A lower bound worked in full for 2-hydroxybutadiene (C₄H₆O), (4e, 4o)

The model geometry is planar Cs, with these bond lengths in Å: C1–C2 1.33; C2–C3 1.46; C3–O 1.36; C3–C4 1.33; C1–H1 1.08; C1–H2 1.08; C2–H3 1.08; O–H4 0.96; C4–H5 1.07; C4–H6 1.08. Angles: C3–C2–C1 124°, C4–C3–C2 122°, O–C3–C2 115°, H3–C2–C1 121°, H1–C1–C2 121°, H2–C1–C2 122°, H5–C4–C3 121°, H6–C4–C3 122°, H4–O–C3 109°. Dihedrals: C4–C3–C2–C1 180°, C3–C2–C1–H1 0°, H5–C4–C3–C2 0°, H4–O–C3–C2 180°. H is the Coulomb Hamiltonian of 4 electrons in the 4 natural orbitals of a ¹A′ CASSCF/cc-pVDZ solution, with 17 inner orbitals (15 a′, 2 a″) kept full.

Orbitals (Cs labels; main atomic weights):
1 (a′): σ(C2–C3); C3 2p 37%, C2 2p 35%
2 (a″): π(C1–C2); C1 2p 49%, C2 2p 48%
3 (a″): π*(C1–C2); C1 2p 51%, C2 2p 46%
4 (a′): σ*(C2–C3); C2 2p 29%, C3 2p 27%, C3 2s 19%

With E_pq = Σ_σ a†_pσ a_qσ, and leaving out the constant energy of the nuclei and inner orbitals, H = Σ h_pq E_pq + ½ Σ (pq|rs)(E_pq E_rs − δ_qr E_ps). The integrals below, rounded to whole millihartrees (mEh), define this finite model, whose lower bounds say nothing about the continuum. Those not related to them by permutation symmetry are zero.
h₁₁ = −2168, h₂₂ = −1546, h₃₃ = −1289, h₄₄ = −1154, h₁₄ = 137, h₂₃ = −202
(11|11) = 715, (22|22) = 445, (33|33) = 478, (44|44) = 743, (11|22) = 369, (11|33) = 391, (11|44) = 701, (22|33) = 450, (22|44) = 384, (33|44) = 411
(12|12) = 16, (13|13) = 22, (14|14) = 170, (23|23) = 133, (24|24) = 13, (34|34) = 22
(11|14) = −5, (11|23) = 111, (12|13) = 18, (12|24) = −12, (12|34) = −16, (13|24) = −15, (13|34) = −20, (14|22) = −73, (14|23) = −38, (14|33) = −85, (14|44) = −15, (22|23) = −1, (23|44) = 123, (24|34) = 17

Enclose its lowest singlet energy E by a trial state and a certificate short enough to check.

Energy bounds are rounded outwards (lower ones down, upper ones up), and floors on eigenvalues and the certificate's constant are rounded down. Gaps come from the printed energies.

The determinant Φ with occupations |2200⟩ has E₀ = 2h₁₁ + 2h₂₂ + (11|11) + (22|22) + 4(11|22) − 2(12|12) = −4824. These orthogonal functions have its spin:
E₃₂²Φ/2, with coupling to Φ (23|23) = 133, lies −2h₂₂ + 2h₃₃ − (22|22) + (33|33) − 4(11|22) + 4(11|33) + 2(12|12) − 2(13|13) = 623 above it
E₄₁²Φ/2, with coupling to Φ (14|14) = 170, lies −2h₁₁ + 2h₄₄ − (11|11) + (44|44) − 4(11|22) + 4(22|44) + 2(12|12) − 2(24|24) = 2122 above it
E₃₂E₄₁Φ, with squared norm 4 and coupling to Φ −2(13|24) + 4(14|23) = −122
E₃₁²E₄₂²Φ/4, with coupling to Φ 0
On Φ and these, H − E₀ has the lower triangle [0; 133, 623; 170, 0, 2122; −122, −120, −120, 6558; 0, 170, 133, −122, 2759]. The coefficients 1, −0.2, −0.08, 0.01, 0.02 give E ≤ −4824 − 43.7422/1.0472 ≤ −4865.77. Full CI, which is numerically exact, gives E ≤ −4867.093, so the correlation energy E₀ − E is 43.093 mEh.

On 4 electrons, H is a sum over pairs of K = (h + h′)/3 + v, where h and h′ act on the pair's two electrons and v is their repulsion. A singlet has on average 3 singlet and 3 triplet pairs. Each costs at least K's lowest eigenvalue for its spin (the D condition). The normalized pair 11 has 2×(−2168)/3 + 715 = −730.3, and 12 has (−2168 − 1546)/3 + 369 ± 16. Here are K's blocks, as rounded lower triangles, each with a floor on its eigenvalues that was proved by exact elimination.
Singlet 11, 14, 22, 23, 33, 44: [−730.3; 57.5, −236.3; 16.0, −17.0, −585.7; 25.5, −31.0, −96.6, −362.0; 22.0, −28.3, 133.0, −95.2, −381.3; 170.0, 43.4, 13.0, 24.0, 22.0, −26.3] ≥ −777.3
Singlet 12, 13, 24, 34: [−853.0; 61.7, −739.3; −39.3, −54.0, −503.0; −53.0, −59.3, 72.7, −381.3] ≥ −881.8
Triplet 12, 13, 24, 34: [−885.0; 25.7, −783.3; 15.3, 22.0, −529.0; 23.0, 19.3, 38.7, −425.3] ≥ −892.1
Triplet 14, 23: [−576.3; −1.0, −628.0] ≥ −628.1
So E ≥ −3×881.8 − 3×892.1 = −5321.7, a gap of 1055% of the correlation energy.

Holes give the Q condition. The full shell has the Fock elements F₁₁ = −2168 + 715 + 2×369 − 16 + 2×391 − 22 + 2×701 − 170 = 1261, F₂₂ = −1546 + 445 + 2×369 − 16 + 2×450 − 133 + 2×384 − 13 = 1143, F₃₃ = −1289 + 478 + 2×391 − 22 + 2×450 − 133 + 2×411 − 22 = 1516, F₄₄ = −1154 + 743 + 2×701 − 170 + 2×384 − 13 + 2×411 − 22 = 2376, F₁₄ = −167 and F₂₃ = 230, and the energy tr(h + F) = 139. Its 4 holes have −F for h and the same repulsion, and form 3 singlet and 3 triplet pairs.
Singlet 11, 14, 22, 23, 33, 44: [−125.7; 71.7, −341.3; 16.0, −17.0, −317.0; 25.5, −31.0, −109.8, −303.3; 22.0, −28.3, 133.0, −108.4, −532.7; 170.0, 57.5, 13.0, 24.0, 22.0, −841.0] ≥ −884.8
Singlet 12, 13, 24, 34: [−416.3; 52.3, −512.7; −29.3, −54.0, −776.0; −53.0, −49.3, 63.3, −864.3] ≥ −900.6
Triplet 12, 13, 24, 34: [−448.3; 16.3, −556.7; 5.3, 22.0, −802.0; 23.0, 9.3, 29.3, −908.3] ≥ −916.9
Triplet 14, 23: [−681.3; −1.0, −569.3] ≥ −681.4
So E ≥ 139 − 3×900.6 − 3×916.9 = −5313.5, a gap of 1036%.

Subtracting squares first does better. Let γ_pq = ⟨E_pq⟩ and Γ_pq,rs = Σ_στ ⟨a†_pσ a†_qτ a_sτ a_rσ⟩ = Γ_qp,sr = Γ_rs,pq in a real state, so that ⟨H⟩ = Σ h_pq γ_pq + ½ Σ (pr|qs) Γ_pq,rs. ‖B‖² is ⟨B†B⟩ summed over any spin components, P†_pq = a†_p↑a†_q↓ + a†_q↑a†_p↓ (one term if p = q), and σ_pq = a†_p σ a_q with Pauli's matrices.
s₁ = ‖P†₂₂ − 0.33P†₂₃ + 0.21P†₃₃‖² = 1.2619 − 1.1089γ₂₂ − 0.153γ₃₃ + 0.7986γ₂₃ + 0.5Γ₂₂,₂₂ + 0.1089Γ₂₃,₂₃ + 0.1089Γ₂₃,₃₂ + 0.02205Γ₃₃,₃₃ − 0.66Γ₂₂,₂₃ + 0.21Γ₂₂,₃₃ − 0.1386Γ₂₃,₃₃
s₂ = ‖P†₁₄ + 0.78P†₁₁ + 0.06P†₄₄‖² = 2.612 − 1.6084γ₁₁ − 1.0036γ₄₄ − 1.68γ₁₄ + 0.3042Γ₁₁,₁₁ + Γ₁₄,₁₄ + Γ₁₄,₄₁ + 0.0018Γ₄₄,₄₄ + 1.56Γ₁₁,₁₄ + 0.0468Γ₁₁,₄₄ + 0.12Γ₁₄,₄₄
s₃ = ‖P†₁₄ − 0.08P†₂₂‖² = 2.0064 − γ₁₁ − 0.0064γ₂₂ − γ₄₄ + Γ₁₄,₁₄ + Γ₁₄,₄₁ + 0.0032Γ₂₂,₂₂ − 0.16Γ₁₄,₂₂
s₄ = ‖P†₁₁ + 0.35P†₂₂ + 0.09P†₃₃ + 0.08P†₄₄‖² = 1.137 − γ₁₁ − 0.1225γ₂₂ − 0.0081γ₃₃ − 0.0064γ₄₄ + 0.5Γ₁₁,₁₁ + 0.06125Γ₂₂,₂₂ + 0.00405Γ₃₃,₃₃ + 0.0032Γ₄₄,₄₄ + 0.35Γ₁₁,₂₂ + 0.09Γ₁₁,₃₃ + 0.08Γ₁₁,₄₄ + 0.0315Γ₂₂,₃₃ + 0.028Γ₂₂,₄₄ + 0.0072Γ₃₃,₄₄
s₅ = ‖P†₂₃ + 0.71P†₁₁‖² = 2.5041 − 0.5041γ₁₁ − γ₂₂ − γ₃₃ + 0.25205Γ₁₁,₁₁ + Γ₂₃,₂₃ + Γ₂₃,₃₂ + 1.42Γ₁₁,₂₃
s₆ = ‖E₁₃ + 0.3E₁₂ − 0.15E₄₃‖² = 0.09γ₂₂ + 1.0225γ₃₃ + 0.6γ₂₃ + 0.09Γ₁₂,₂₁ + Γ₁₃,₃₁ + 0.0225Γ₃₄,₄₃ + 0.6Γ₁₂,₃₁ − 0.09Γ₁₃,₂₄ − 0.3Γ₁₃,₃₄
s₇ = ‖E₁₂ + 0.85E₃₄ − 0.39E₄₃ − 0.38E₂₁‖² = 0.1444γ₁₁ + γ₂₂ + 0.1521γ₃₃ + 0.7225γ₄₄ + 1.1444Γ₁₂,₂₁ + 0.8746Γ₃₄,₄₃ − 0.76Γ₁₁,₂₂ − 1.426Γ₁₃,₂₄ + 1.9964Γ₁₄,₂₃ − 0.663Γ₃₃,₄₄
s₈ = ‖E₁₄ − 0.12E₂₃ + 0.09E₄₁ − 0.07E₃₂‖² = 0.0081γ₁₁ + 0.0049γ₂₂ + 0.0144γ₃₃ + γ₄₄ + 1.0081Γ₁₄,₄₁ + 0.0193Γ₂₃,₃₂ + 0.18Γ₁₁,₄₄ − 0.1616Γ₁₂,₄₃ − 0.2526Γ₁₃,₄₂ + 0.0168Γ₂₂,₃₃
s₉ = ‖σ₁₄ − 0.09σ₂₃ − 0.09σ₄₁ + 0.04σ₃₂‖² = 0.0243γ₁₁ + 0.0048γ₂₂ + 0.0243γ₃₃ + 3γ₄₄ − 2.0162Γ₁₄,₁₄ − 1.0081Γ₁₄,₄₁ − 0.0194Γ₂₃,₂₃ − 0.0097Γ₂₃,₃₂ + 0.54Γ₁₁,₄₄ − 0.1924Γ₁₂,₃₄ − 0.0962Γ₁₂,₄₃ + 0.3744Γ₁₃,₂₄ + 0.1872Γ₁₃,₄₂ + 0.0216Γ₂₂,₃₃
s₁₀ = ‖E₂₄ − 0.25E₂₁‖² = 0.0625γ₁₁ + γ₄₄ − 0.5γ₁₄ + 0.0625Γ₁₂,₂₁ + Γ₂₄,₄₂ − 0.5Γ₁₂,₂₄

In ⟨H⟩ − 278s₁ − 82s₂ − 85.7s₃ − 129s₄ − 23s₅ − 56s₆ − 41s₇ − 348s₈ − 134s₉ − 42.1s₁₀, these coefficients change:
constant: −1.2619×278 − 2.612×82 − 2.0064×85.7 − 1.137×129 − 2.5041×23 ≥ −941.21
γ₁₁: −2168 + 1.6084×82 + 85.7 + 129 + 0.5041×23 − 0.1444×41 − 0.0081×348 − 0.0243×134 − 0.0625×42.1 ≈ −1824.44
γ₂₂: −1546 + 1.1089×278 + 0.0064×85.7 + 0.1225×129 + 23 − 0.09×56 − 41 − 0.0049×348 − 0.0048×134 ≈ −1246.76
γ₃₃: −1289 + 0.153×278 + 0.0081×129 + 23 − 1.0225×56 − 0.1521×41 − 0.0144×348 − 0.0243×134 ≈ −1294.18
γ₄₄: −1154 + 1.0036×82 + 85.7 + 0.0064×129 − 0.7225×41 − 348 − 3×134 − 42.1 ≈ −1806.9
γ₁₄: 274 + 1.68×82 + 0.5×42.1 = 432.81
γ₂₃: −404 − 0.7986×278 − 0.6×56 ≈ −659.61
Γ₁₁,₁₁: 357.5 − 0.3042×82 − 0.5×129 − 0.25205×23 ≈ 262.26
Γ₁₂,₂₁: 16 − 0.09×56 − 1.1444×41 − 0.0625×42.1 ≈ −38.59
Γ₁₃,₃₁: 22 − 56 = −34
Γ₁₄,₁₄: 701 − 82 − 85.7 + 2.0162×134 ≈ 803.47
Γ₁₄,₄₁: 170 − 82 − 85.7 − 1.0081×348 + 1.0081×134 ≈ −213.43
Γ₂₂,₂₂: 222.5 − 0.5×278 − 0.0032×85.7 − 0.06125×129 ≈ 75.32
Γ₂₃,₂₃: 450 − 0.1089×278 − 23 + 0.0194×134 ≈ 399.33
Γ₂₃,₃₂: 133 − 0.1089×278 − 23 − 0.0193×348 + 0.0097×134 ≈ 74.31
Γ₂₄,₄₂: 13 − 42.1 = −29.1
Γ₃₃,₃₃: 239 − 0.02205×278 − 0.00405×129 ≈ 232.35
Γ₃₄,₄₃: 22 − 0.0225×56 − 0.8746×41 ≈ −15.12
Γ₄₄,₄₄: 371.5 − 0.0018×82 − 0.0032×129 ≈ 370.94
Γ₁₁,₁₄: −10 − 1.56×82 = −137.92
Γ₁₁,₂₂: 16 − 0.35×129 + 0.76×41 = 2.01
Γ₁₁,₂₃: 36 − 1.42×23 = 3.34
Γ₁₁,₃₃: 22 − 0.09×129 = 10.39
Γ₁₁,₄₄: 170 − 0.0468×82 − 0.08×129 − 0.18×348 − 0.54×134 ≈ 20.84
Γ₁₂,₂₄: −24 + 0.5×42.1 = −2.95
Γ₁₂,₃₁: 36 − 0.6×56 = 2.4
Γ₁₂,₃₄: −30 + 0.1924×134 ≈ −4.22
Γ₁₂,₄₃: −76 + 0.1616×348 + 0.0962×134 ≈ −6.87
Γ₁₃,₂₄: −32 + 0.09×56 + 1.426×41 − 0.3744×134 ≈ −18.66
Γ₁₃,₃₄: −40 + 0.3×56 = −23.2
Γ₁₃,₄₂: −76 + 0.2526×348 − 0.1872×134 = −13.18
Γ₁₄,₂₂: −24 + 0.16×85.7 ≈ −10.29
Γ₁₄,₂₃: −32 − 1.9964×41 ≈ −113.85
Γ₁₄,₄₄: −30 − 0.12×82 = −39.84
Γ₂₂,₂₃: −2 + 0.66×278 = 181.48
Γ₂₂,₃₃: 133 − 0.21×278 − 0.0315×129 − 0.0168×348 − 0.0216×134 ≈ 61.82
Γ₂₂,₄₄: 13 − 0.028×129 ≈ 9.39
Γ₂₃,₃₃: 0.1386×278 ≈ 38.53
Γ₃₃,₄₄: 22 − 0.0072×129 + 0.663×41 ≈ 48.25
Sharing each, unrounded, among its equal moments gives new integrals, and a new K.
Singlet 11, 14, 22, 23, 33, 44: [−691.78; 4.49, −620.41; 2.01, −7.27, −680.53; 2.36, −71.93, −27.15, −373.35; 10.39, −28.28, 61.82, −128.23, −398.09; 20.84, 73.84, 9.39, 24.04, 48.25, −462.72] ≥ −693.93
Singlet 12, 13, 24, 34: [−693.33; 2.26, −682.54; −2.34, −15.92, −662.99; −5.55, −24.47, 30.06, −637.81] ≥ −693.92
Triplet 12, 13, 24, 34: [−616.14; −0.14, −614.54; −0.61, −2.74, −604.79; 1.33, 1.27, −3.94, −607.58] ≥ −616.44
Triplet 14, 23: [−193.54; −41.93, −521.97] ≥ −527.24
So E ≥ −941.21 − 3×693.93 − 3×616.44 = −4872.32, a gap of 12%, and with the short trial state −4872.32 ≤ E ≤ −4865.77.

What each square buys, with the weights optimized afresh each time:
square | E ≥ with those up to it | E ≥ with all but it
s₁ | −5042.6 | −5049.9
s₂ | −4979.2 | −4936.4
s₃ | −4956.7 | −4907.1
s₄ | −4936.1 | −4943.0
s₅ | −4929.0 | −4876.3
s₆ | −4922.4 | −4918.0
s₇ | −4902.1 | −4917.1
s₈ | −4890.0 | −4898.9
s₉ | −4877.8 | −4890.0
s₁₀ | −4872.2 | −4877.8

A semidefinite program over all squares of aa, a†a† and a†a (DQG) certifies −4868.572 (a gap of 3.4%, in 0.04 s). Adding T1 and T2′, the sums of two squares of cubic operators whose three-electron terms cancel, gives −4867.096 (a gap of 0.0070%, in 0.1 s).